Casimir bounds for Ni₄Cr₄ as an 8-site fragment of the triangular lattice

Sites 1, 4, 5, 8 are Ni²⁺ (s = 1); sites 2, 3, 6, 7 are Cr³⁺ (s = 3/2). H = Σ J Sᵢ·Sⱼ over 11 bonds (model values, cm⁻¹):
J = 20 on 1–4, 4–5, 5–8
J = 12 on 1–3, 3–4, 3–5, 4–6, 5–6, 6–8
J = 8 on 2–3, 6–7
Bound E₀, the lowest of its 20,736 energies, by splitting H into solvable pieces.

Bounds are rounded outwards (lower ones down, upper ones up). Gaps, the slack and its shares come from the printed numbers.

If H is a sum of pieces, E₀ is at least the sum of their lowest eigenvalues. S(A) sums the spins on the sites A, so S(A)² = Σ s(s+1) + 2Σ Sᵢ·Sⱼ. Two such spins of sizes a and b, coupled to c (written a ⊗ b → c), have S(A)·S(B) = [c(c+1) − a(a+1) − b(b+1)]/2. Images are under (1 8)(2 7)(3 6)(4 5).

Minimizing each bond, E₀ ≥ −6×12×1×(3/2 + 1) − 3×20×1×(1 + 1) − 2×8×(3/2)×(3/2 + 1) = −360. That would need S₃·S(1,2,4,5) = −3×2.5 − 3.75 = −11.25, below its minimum −8.25.

A star is a site with some of its neighbours. A linear program shares the couplings among stars:
  2 S₃·S(1,2,4) ≥ −2×(3/2)×(7/2 + 1) = −13.5; likewise S₆·S(5,7,8)
  6 S₃·S(2,4,5) ≥ −6×(3/2)×(7/2 + 1) = −40.5; likewise S₆·S(4,5,7)
  4 S₄·S(1,3,5) ≥ −4×1×(7/2 + 1) = −18; likewise S₅·S(4,6,8)
  6 S₄·S(1,5,6) ≥ −6×1×(7/2 + 1) = −27; likewise S₅·S(3,4,8)
  10 S₁·S(3,4) ≥ −10×1×(5/2 + 1) = −35; likewise S₈·S(5,6)
Pairs in several pieces get their full J: 10 + 2 = 12 on 1–3; 10 + 6 + 4 = 20 on 1–4; 6 + 2 = 8 on 2–3; 6 + 4 + 2 = 12 on 3–4; 2×6 = 12 on 3–5; 2×6 + 2×4 = 20 on 4–5 (and pairs equivalent by symmetry). So E₀ ≥ −2×13.5 − 2×40.5 − 2×18 − 2×27 − 2×35 = −268. No weights do better: ⟨Sᵢ·Sⱼ⟩ = −1.5 on 1–3, 3–4, 3–5, 4–6, 5–6, 6–8; −2 on 1–4, 5–8; −3.75 on 2–3, 6–7; −1 on 4–5 obeys all such inequalities at this energy. But it makes S(1,3,4)² = 7.75 + 2×(−2×1.5 − 2) = −2.25, below its minimum 0.75.

Adding triangles:
  S₃·S(1,2,5) ≥ −(3/2)×(7/2 + 1) = −6.75; likewise S₆·S(4,7,8)
  3 S₄·S(1,5,6) ≥ −3×1×(7/2 + 1) = −13.5; likewise S₅·S(3,4,8)
  5.5 S(1,3,4)² ≥ 5.5×(1/2)×(3/2) = 4.125; likewise S(5,6,8)²
  7 S₃·S(2,5) ≥ −7×(3/2)×(5/2 + 1) = −36.75; likewise S₆·S(4,7)
  0.5 S(3,4,5)² ≥ 0.5×(1/2)×(3/2) = 0.375; likewise S(4,5,6)²
  6 S₄·S(1,5) ≥ −6×1×(2 + 1) = −18; likewise S₅·S(4,8)
Pairs in several pieces get their full J: 11 + 1 = 12 on 1–3, 3–4; 11 + 6 + 3 = 20 on 1–4; 7 + 1 = 8 on 2–3; 7 + 3 + 2×1 = 12 on 3–5; 2×6 + 2×3 + 2×1 = 20 on 4–5 (and pairs equivalent by symmetry). Subtract the squares' s(s+1) terms, 12×3.75 + 24×2 = 93. So E₀ ≥ −2×6.75 − 2×13.5 + 2×4.125 − 2×36.75 + 2×0.375 − 2×18 − 93 = −234. Bicliques such as S(1,5)·S(3,4) gain nothing.

S(A)², S(B)² and S(A)·S(B) commute, so mixed pieces are solvable too, bonded or not:
  8 S₃·S(1,2,4,5) + (12/7) S(1,2,4,5)² is least at 3/2 ⊗ 7/2 → 2: 8×(−27/4) + (12/7)×(63/4) = −27 [2 images]
  −(24/7) S₂·S(1,4,5) + (9/7) S(1,4,5)² is least at 3/2 ⊗ 2 → 7/2: −(24/7)×3 + (9/7)×6 = −18/7 [2 images]
  4 S₄·S(1,5,6) ≥ −4×1×(7/2 + 1) = −18; likewise S₅·S(3,4,8)
  4 S₃·S(1,4) + 5 S(1,4)² is least at 3/2 ⊗ 1 → 1/2: 4×(−5/2) + 5×2 = 0 [2 images]
  −6 S₁·S₅ ≥ −6×1×1 = −6; likewise S₄·S₈
Pairs in several pieces get their full J: 24/7 − 24/7 = 0 on 1–2, 2–4, 2–5; 8 + 4 = 12 on 1–3, 3–4, 3–5; 10 + 4 + 24/7 + 18/7 = 20 on 1–4; 24/7 + 18/7 − 6 = 0 on 1–5; 2×4 + 2×24/7 + 2×18/7 = 20 on 4–5 (and pairs equivalent by symmetry). Subtract the squares' s(s+1) terms, (24/7)×(15/4) + 38×2 = 622/7. So E₀ ≥ −2×27 − 2×18/7 − 2×18 − 2×6 − 622/7 = −196.

Any state's mean energy bounds E₀ from above. A collinear state with 3, 4, 7, 8 down frustrates 3–4, 5–6 and gives −3×20 − 6×18 + 2×18 = −132. In a coupled state Sᵢ acts as gᵢS(A) (projection theorem), with g = 1 at first. Joining A to B adds the energy K times the product S(A)·S(B), where K = Σ J gᵢgⱼ over the bonds between them:
  Align S(1,2,5) to 7/2: g = 2/7 for s = 1 and 3/7 for s = 3/2.
  Align S(4,7,8) to 7/2: g = 2/7 for s = 1 and 3/7 for s = 3/2.
  S(1,2,5) with S₃, 7/2 ⊗ 3/2 → 2: product (6 − 15.75 − 3.75)/2 = −6.75, K = 2×12×(2/7) + 8×(3/7) = 72/7, energy −486/7; g scales by (15.75 − 6.75)/6 = 3/2 and −1/2.
  S(1,2,3,5) with S₆, 2 ⊗ 3/2 → 7/2: product (15.75 − 6 − 3.75)/2 = 3, K = 12×(3/7) = 36/7, energy 108/7; g scales by (6 + 3)/15.75 = 4/7 and 3/7.
  S(1,2,3,5,6) with S(4,7,8), 7/2 ⊗ 7/2 → 0: product (0 − 15.75 − 15.75)/2 = −15.75, K = 3×20×(12/49)×(2/7) + 12×(−2/7)×(2/7) + 2×12×(2/7)×(3/7) + 8×(3/7)×(3/7) = 2616/343, energy −5886/49.
So E₀ ≤ −486/7 + 108/7 − 5886/49 = −8532/49, with S = 0.

method | certified E₀ | relative gap to −183.66
11 bonds | ≥ −360.00 | 96.0%
+ 46 stars | ≥ −268.00 | 46%
+ 4 triangles | ≥ −234.00 | 27%
+ 3 bicliques | ≥ −234.00 | 27%
10 pieces as above | ≥ −196.00 | 6.7%
SDP, ⟨O†O⟩ ≥ 0 for O linear in the spins (16 moments, <0.1 s) | ≥ −246.45 | 34%
SDP, O quadratic (230 moments, 0.1 s) | ≥ −185.61 | 1.1%
collinear | ≤ −132.00 | 28%
coupled | ≤ −174.12 | 5.2%
diagonalization (blocks ≤ 601, 0.3 s) | −183.67 to −183.66 | 0

Uncertified ⟨Sᵢ·Sⱼ⟩, averaged over images, in the ground state (coupled state in brackets): −1.64 (−1.93) on 1–3, −1.42 (−1.10) on 1–4, −3.17 (−2.89) on 2–3, 1.04 (1.29) on 3–4, −1.58 (−1.93) on 3–5, −1.19 (−1.10) on 4–5. The last split's slack, −183.66 + 196 = 12.34, divides among its pieces by how far their means in that state (from unrounded correlations) exceed their minima:
piece | mean | minimum | share with images
4 S₃·S(1,4) + 5 S(1,4)² | 3.4 | 0 | 55%
4 S₄·S(1,5,6) | −16.79 | −18 | 20%
−(24/7) S₂·S(1,4,5) + (9/7) S(1,4,5)² | −1.83 | −18/7 | 12%
−6 S₁·S₅ | −5.53 | −6 | 8%
8 S₃·S(1,2,4,5) + (12/7) S(1,2,4,5)² | −26.65 | −27 | 6%
Rounding makes the shares total 101%.

Diagonalization finds S = 0 for the ground state. It puts other total spins, led by 1, above −182.43, so at least 1.23 cm⁻¹ higher.